An acceptor in a spherical valence band under uniaxial strain

The Luttinger parameters are γ₁ = 1 and γ₂ = γ₃ = 0.1. With spin-3/2 matrices J, in effective atomic units, H = 0.625p² − 0.1(p·J)² − 0.25J_z² − 1/r. Enclose E, the lowest level with F_z = L_z + J_z = 5/2 and odd parity, in the 3D continuum.

Bounds are rounded outwards (lower ones down, upper ones up). Gaps and percentages come from the printed numbers.

The bands' inverse masses are 0.8 and 1.2. At p = 0 the states J_z = 3/2, 1/2, −1/2, −3/2 have energies −0.5625, −0.0625, −0.0625 and −0.5625, so the lowest edge is E₀ = −0.5625. The kinetic energy is ½p·Gp for a 12×12 matrix G, whose symmetric choice has eigenvalues 0.6 (×4), 1.1 (×6) and 1.5 (×2). The momenta commute, so 0.2iε_abc J_c can be added to G_ab for free, which makes them 0.8 (×10) and 2 (×2).

The kinetic energy is at least 0.4p², and the sector's lowest Coulomb level has n = 2, so E ≥ −1/(2·0.8·2²) − 0.5625 ≥ −0.7188. From above, the trial function r e^(−λr) with nℓ, m, spin = 2p, 1, 3/2 has ⟨H⟩ = 0.52λ² − 0.5λ − 0.5625, and λ = 0.48 gives E ≤ −0.6826.

To prove E ≥ ε, show that H − ε has no negative eigenvalue. For a share t of the kinetic energy, write H − ε = [t(p² + λ²)/2 − 1/r] + W. The bracket is diagonal in the Sturmians, which are Coulomb functions with the common exponent λ and ⟨1/r⟩ = 1. Its entries are tλn − 1, with n = radial nodes + ℓ + 1, so only the first few are negative. W is a sum of squares ‖Xψ‖². Projecting each Xψ on a few Sturmians can only lower it, and leaves a finite matrix (Bazley–Fox).

Take t = 0.79, λ = 0.58 and ε = −0.6954, so that W = ½p·(G − 0.79)p + diag(0.000022, 0.500022, 0.500022, 0.000022). Drop the last term, which is positive. Let c₁ to c₆ be ψ's coefficients on (nℓ, m, spin) = (2p, 1, 3/2), (3p, 1, 3/2), (4p, 1, 3/2), (4f, 3, −1/2), (4f, 2, 1/2), (4f, 1, 3/2). The bracket is nonnegative on all others, and on these it gives
  −0.0836c₁² + 0.3746c₂² + 0.8328c₃² + 0.8328c₄² + 0.8328c₅² + 0.8328c₆².
Projected on n ≤ 3, the term in p·(G − t)p adds
  0.1212(c₁ + 0.007979c₂ − 0.3112c₃ + (45√3/94)c₄ − (45√2/94)c₅ + (9√15/94)c₆)²
  + 0.002892(c₂ + (√10/5)c₃ − (4√3/25)c₄ + (4√2/25)c₅ − (4√15/125)c₆)²
  + 0.001450(c₃)²
  + 0.007830(c₄ − (4√6/27)c₅ + (4√5/45)c₆)²
  + 0.005639(c₅ − (4√30/175)c₆)²
  + 0.004648(c₆)².
The sum has the diagonal 0.0376, 0.377, 0.847, 0.924, 0.895, 0.855. Eliminating c₆ down to c₁ gives the pivots 0.855, 0.894, 0.917, 0.845, 0.377, 0.018. With no negative pivots, E ≥ −0.6954.

Now every square is projected on n ≤ N + 1 and ℓ ≤ max ℓ + 1. The upper bound is Rayleigh–Ritz's on n ≤ N, with its own λ, and both are checked in interval arithmetic.
N | max ℓ | functions | λ | t | lower | upper | gap/binding | seconds, given λ
2 | 1 | 1 | 0.6 | 0.71 | −0.6917 | −0.6825 | 0.075 | 0.08
3 | 2 | 2 | 0.55 | 0.79 | −0.6864 | −0.6826 | 0.031 | 0.09
4 | 3 | 6 | 0.8 | 0.38 | −0.68495 | −0.68434 | 0.0050 | 0.09
6 | 5 | 18 | 0.8 | 0.38 | −0.684666 | −0.684578 | 7.2e-4 | 0.1
8 | 6 | 34 | 1 | 0.24 | −0.6846154 | −0.6846036 | 9.7e-5 | 0.1
11 | 7 | 74 | 1 | 0.24 | −0.6846081 | −0.68460534 | 2.3e-5 | 0.1
15 | 8 | 122 | 1.2 | 0.16 | −0.68460591 | −0.684605582 | 2.7e-6 | 0.2
21 | 9 | 242 | 1.5 | 0.1 | −0.684605630 | −0.684605603 | 2.2e-7 | 0.2
The binding energy obeys 0.122105603 ≤ E₀ − E ≤ 0.122105630, and relative gaps use its lower end. The earlier lower bounds fall short of the best upper one by 28% (heaviest mass) and 8.8% (the worked projection).

Keeping only the lowest angular momenta, at N = 11 and the same λ, with t searched afresh:
max ℓ | its weight in ψ at N = 21 (uncertified) | lower | upper
1 | 0.9942 | −0.6926 | −0.6826
3 | 0.0057 | −0.684617 | −0.6846010
5 | 1.2e-5 | −0.6846081 | −0.68460533

The best Ritz function's moments (uncertified), with the first trial's in brackets, are ⟨1/r⟩ ≈ 0.246 (0.240), ⟨r⟩ ≈ 5.10 (5.21), ⟨p²⟩ ≈ 0.244 (0.230), ⟨J_z⟩ ≈ 1.50 (1.50) and ⟨J_z²⟩ ≈ 2.25 (2.25).

Other levels, bounded the same way:
sector | level | lower | upper | level − E ≥ | ≤
F_z = 3/2, even | 1 | −1.07692 | −1.07688 | −0.39232 | −0.39227
F_z = 1/2, even | 1 | −0.62488 | −0.62477 | 0.05972 | 0.05984
F_z = 3/2, odd | 1 | −0.70106 | −0.70105 | −0.01646 | −0.01644

The sector's lowest level of H + gJ_z² is concave in g, and its slope is the mean ⟨J_z²⟩. So the chords between lower bounds at ±g and E ≤ −0.684605603 enclose that mean.
g | lower at g | lower at −g | mean ≥ | ≤
0.07 | −0.527424185 | −0.841893066 | 2.2454 | 2.2470
0.007 | −0.668881617 | −0.700330659 | 2.24628 | 2.24644
0.0008 | −0.682808548 | −0.686402726 | 2.246318 | 2.246404